Binary alloy on the pyrochlore lattice, with V₁ and W

The infinite pyrochlore lattice has sites (0,0,0), (1,1,0), (1,0,1), (0,1,1), repeated with periods (2,2,0), (2,0,2) and (0,2,2), with metric R² = x² + y² + z². Each site has an occupation n = 0 or 1, and H = Σ V nᵢnⱼ + Σ W nᵢnⱼnₖ, counting each pair once, with couplings labelled by symmetry class. A solute atom has n = 1, and a host atom n = 0. W acts on every image of the triangle (−1,−1,0), (0,0,0), (1,0,1) (6 per site).

class | R² | example | pairs per site
1 | 2 | (0,0,0) to (1,1,0) | 3

Bound the least energy per site E₀ at each concentration θ from 0 to 1, for (V₁, W) = (10, 1), (5, −1), (4, −1) and (−10, 3).

With spatial averages θ = ⟨n⟩, P = ⟨nᵢnⱼ⟩ and T = ⟨nᵢnⱼnₖ⟩, the energy per site is E = 3V₁P₁ + 6WT. An inequality that holds in every state of a small cluster can be averaged over all the cluster's symmetry images. That makes it a linear constraint on these moments in any configuration, periodic or not. Below, a, b, c, … are the values on a cluster's sites, in order, and brackets give the classes of their pairs. Coexisting domains of two structures attain the chord between their points (θ, E). Kanamori's method proves a chord to be E₀ by writing E minus the chord as a sum of nonnegative terms.

For (10, 1), E = 30P₁ + 6T. A search of periodic cells suggests these structures, with moments (θ, P₁, T):
I: the pure host; (0, 0, 0); E = 0
II: solute atoms only where x − y + z ≡ 2 mod 4 (4-site cell, space group R-3m); (1/4, 0, 0); E = 0
III: solute atoms only where x ≡ 1 mod 2 (4-site cell, space group Imma); (1/2, 1/6, 0); E = 5
IV: host atoms only where x − y + z ≡ 2 mod 4 (4-site cell, space group R-3m); (3/4, 1/2, 1/4); E = 33/2
V: the pure solute; (1, 1, 1); E = 36

Chord I–II is exact, as E = 30P₁ + 6T ≥ 0.
On the regular tetrahedron a (0,0,0), b (1,1,0), c (1,0,1), d (0,1,1) [all pairs in class 1], the integer N = a+b+c+d has ⟨N⟩ = 4θ and ⟨N²⟩ = 4θ + 12P₁, so (N−1)(N−2) ≥ 0 gives L₁ = 1 − 4θ + 6P₁ ≥ 0.
Chord II–III is exact, as E − (20θ − 5) = 5L₁ + 6T ≥ 0.
On the sites of L₁, N = a+b+c+d has ⟨N⟩ = 4θ and ⟨N²⟩ = 4θ + 12P₁, so (N−2)(N−3) ≥ 0 gives L₂ = 3 − 8θ + 6P₁ ≥ 0.
On the tetrahedron a (−1,−1,0), b (0,0,0), c (1,0,1), d (0,1,1) [ab, cd in class 1; abc, abd in T], L₃ = ⟨abcd + a(1−b)(1−c)(1−d) + (1−a)(1−c)(1−d)⟩ = 1 − 2θ + 2T ≥ 0.
Chord III–IV is exact, as E − (46θ − 18) = 5L₂ + 3L₃ ≥ 0.
On (0,0,0), (1,1,0) [in class 1], L₄ = ⟨(1−a)(1−b)⟩ = 1 − 2θ + P₁ ≥ 0.
On (−1,−1,0), (0,0,0), (1,0,1) [ab, bc in class 1; abc in T], L₅ = ⟨b(1−a)(1−c)⟩ = θ − 2P₁ + T ≥ 0.
Chord IV–V is exact, as E − (78θ − 42) = 42L₄ + 6L₅ ≥ 0.

The formation energies E − 36θ are −9 (II), −13 (III) and −21/2 (IV). A linear program at fixed θ also bounds E₀, starting from the range that the one-site moment leaves each term alone (Fréchet's inequalities). The table gives its bound at the θ of II, III and IV as larger clusters are admitted, and the worst gap there, relative to the 13/4 by which III beats a random arrangement with the same θ, which has E = 33/4.

θ | 1/4 | 1/2 | 3/4 | gap
each term alone (Fréchet) | 0 | 0 | 33/2 | 154%
plus L on ≤ 3 sites | 0 | 0 | 33/2 | 154%
plus L on ≤ 4 sites | 0 | 5 | 33/2 | 0

For (5, −1), E = 15P₁ − 6T. The candidates are:
I: θ = 0, E = 0
II: θ = 1/4, E = 0
VI: solute atoms only where 2x + y ≡ 0, 3 mod 4 (8-site cell, space group P4₁22); (1/2, 1/6, 1/12); E = 2
VII: host atoms only at (0,0,0), (3,2,1), (1,3,2), (2,1,3), with periods (4,0,0), (0,4,0), (0,0,4) (16-site cell, space group P4₃32); (3/4, 1/2, 3/8); E = 21/4
V: θ = 1, E = 9

On the sites of L₅, ⟨ab(1−c) + bc(1−a)⟩ = 2P₁ − 2T, so L₆ = P₁ − T ≥ 0.
Chord I–II is exact, as E = 6L₆ + 9P₁ ≥ 0.
On a (2,1,−1), b (0,0,0), c (1,1,0), d (2,2,0), e (1,0,1), f (0,1,1), add these lines, whose means follow the arrows:
  −(b + c + e + f) → −4θ
  ac + bc + be + bf + cd + ce + cf + ef → 8P₁
  −(abc + ace + cde + cdf) → −4T
Over 2⁶ states the least sum is −1, so L₇ = 1 − 4θ + 8P₁ − 4T ≥ 0.
Chord II–VI is exact, as E − (8θ − 2) = (1/2)L₁ + (3/2)L₇ ≥ 0.
On the tetrahedron a (−1,−1,0), b (0,0,0), c (1,0,1), d (0,1,1) [ab, bc, bd, cd in class 1; abc, abd in T], L₈ = ⟨a(1−c)(1−d) + bcd(1−a) + (1−a)(1−b)(1−c)(1−d)⟩ = 1 − 3θ + 4P₁ − 2T ≥ 0.
Chord VI–VII is exact, as E − (13θ − 9/2) = (1/2)L₂ + 3L₈ ≥ 0.
Chord VII–V is exact, as E − (15θ − 6) = 3L₄ + 3L₈ ≥ 0.
The formation energies E − 9θ are −9/4 (II), −5/2 (VI) and −3/2 (VII).

For (4, −1), E = 12P₁ − 6T. The candidates are:
I: θ = 0, E = 0
II: θ = 1/4, E = 0
VI: θ = 1/2, E = 3/2
V: θ = 1, E = 6

Chord I–II is exact, as E = 6L₆ + 6P₁ ≥ 0.
Chord II–VI is exact, as E − (6θ − 3/2) = (3/2)L₇ ≥ 0.
Chord VI–V is exact, as E − (9θ − 3) = 3L₈ ≥ 0.
The formation energies E − 6θ are −3/2 (II) and −3/2 (VI).

For (−10, 3), E = −30P₁ + 18T. The candidates are:
I: θ = 0, E = 0
VIII: solute atoms only where 3x − z ≡ 0, 1, 7, 8 mod 10 (20-site cell, space group I4₁/a); (2/5, 1/5, 0); E = −6
IV: θ = 3/4, E = −21/2
V: θ = 1, E = −12

Chord I–VIII is exact, as E + 15θ = 15L₅ + 3T ≥ 0.
On a (0,−2,−2), b (−2,0,−2), c (0,−1,−1), d (−1,0,−1), e (−2,−2,0), f (−1,−1,0), g (0,0,0), k (1,1,0), l (2,2,0), m (1,0,1), o (0,1,1), p (2,0,2), r (0,2,2), add:
  6g − 2(c + d + f + k + m + o) → −6θ
  cd + cf + df + km + ko + mo − (ac + bd + ef + kl + mp + or) − 3(cg + dg + fg + gk + gm + go) → −18P₁
  3(cgk + cgm + dgk + dgo + fgm + fgo) + acd + acf + bcd + bdf + cef + def + klm + klo + kmp + kor + mop + mor → 30T
Over 2¹³ states the least sum is −6, so L₉ = 1 − θ − 3P₁ + 5T ≥ 0.
Chord VIII–IV is exact, as E − (−(90/7)θ − 6/7) = (96/7)L₅ + (6/7)L₉ ≥ 0.
Chord IV–V is exact, as E − (−6θ − 6) = 6L₄ + 18L₅ ≥ 0.
The formation energies E + 12θ are −6/5 (VIII) and −3/2 (IV). At θ = 2/5 the linear program's bound, with Fréchet's inequalities always kept, drops from −6 to −246/25 without L₅. No other single L matters there.

The searches whose results were kept took 1 s.